A Delsarte–Yudin test of orthogonal simplices with 4 and 6 vertices as a ground state of exp(−2r²) on S⁷

N = 10 classical particles lie on the unit sphere in ℝ⁸, and r is the chord between two. The energy E sums exp(−2r²) over all 45 pairs, and E₀ is its minimum. The candidate is the vertices of regular simplices of 4 and 6 points, centred at 0 in mutually orthogonal subspaces.

Bounds are rounded outwards (lower ones down, upper ones up). Unlike other decimals, differences from a bound (also as percentages) use its printed value.

The simplices contain 6 pairs with inner product −1/3 and 15 pairs with inner product −1/5, and the other 24 pairs are orthogonal.

With t = x·y = 1 − r²/2, a pair has f(t) = exp(4t − 4). The zonal polynomials of S⁷ are P₁ = t, P₂ = (8t² − 1)/7, P₃ = (10t³ − 3t)/7, P₄ = (40t⁴ − 20t² + 1)/21, P₅ = (56t⁵ − 40t³ + 5t)/21, … Decimals are calculated from unrounded values, and then rounded.
t | partners n (mean) | f | P₂ | P₃ | P₄ | P₅
−1/3 | 6/5 | 0.0048279 | −1/63 | 17/189 | −59/1701 | −101/5103
−1/5 | 3 | 0.0082297 | −17/175 | 13/175 | 11/875 | −727/21875
0 | 24/5 | 0.018316 | −1/7 | 0 | 1/21 | 0
So E/N = ½ Σ n f = 0.0592. The candidate's structure factors S_k = 1 + Σ n P_k are S₁ = 0, S₂ = 2/525, S₃ = 2096/1575, S₄ = 86798/70875, S₅ = 0.87655, so it's a 1-design. Any configuration's S_k are sums of squares, and for h = Σ c_k P_k,
2E/N = 10c₀ − h(1) + Σ n (f − h) + Σ_(k≥1) c_k S_k.
A bound needs h ≤ f and c₁, c₂, … ≥ 0.

Interpolating f at its own −1/3, −1/3, −1/5, −1/5, 0, 0 gives Newton coefficients 0.0048279, 0.019312, 0.046513, 0.067716, 0.084953, 0.078435, and h = 0.042922 + 0.1404 P₁ + 0.20175 P₂ + 0.17299 P₃ + 0.088524 P₄ + 0.029413 P₅. It proves E₀/N ≥ −0.1234, and misses the candidate by (c₂S₂ + c₃S₃ + c₄S₄ + c₅S₅)/2 ≈ 0.183.

In an ideal 2-design, the 9 partners would have Σt = −1, Σt² = 1/4. Radau quadrature puts them at −1 and the root of 32t + 3, with weights 0.17, 8.83. The divided differences of f at −1, −3/32, −3/32 are
order 0: 0.00033546, 0.012588, 0.012588
order 1: 0.01352, 0.050353
order 2: 0.040643
Newton's products expand as
t + 1 = 1 + P₁
(t + 1)(t + 3/32) = 7/32 + (35/32) P₁ + (7/8) P₂
So h = 0.022746 + 0.057973 P₁ + 0.035562 P₂. The slack f − h = (t + 1)(t + 3/32)² f⁽³⁾(ξ)/6 is nonnegative, like every derivative of f. Hence E₀/N ≥ (10c₀ − h(1))/2 ≈ (10 × 0.022746 − 0.11628)/2, and
0.05559 ≤ E₀/N ≤ 0.05920.

These bounds differ by 0.00361, which is 6.1% of the upper bound. Of the slack, 32.8% comes from t = −1/3, 22.1% from t = −1/5, 43.2% from t = 0 and 1.9% from S₂. The candidate is not a ground state: numerical descent reaches a verified E/N ≤ 0.05830, which is below the candidate's E/N by 0.000900, or 25% of the gap. So 0.05559 ≤ E₀/N ≤ 0.05830.

Lower degrees give 0.0528 (degree 1, contacts at −0.111).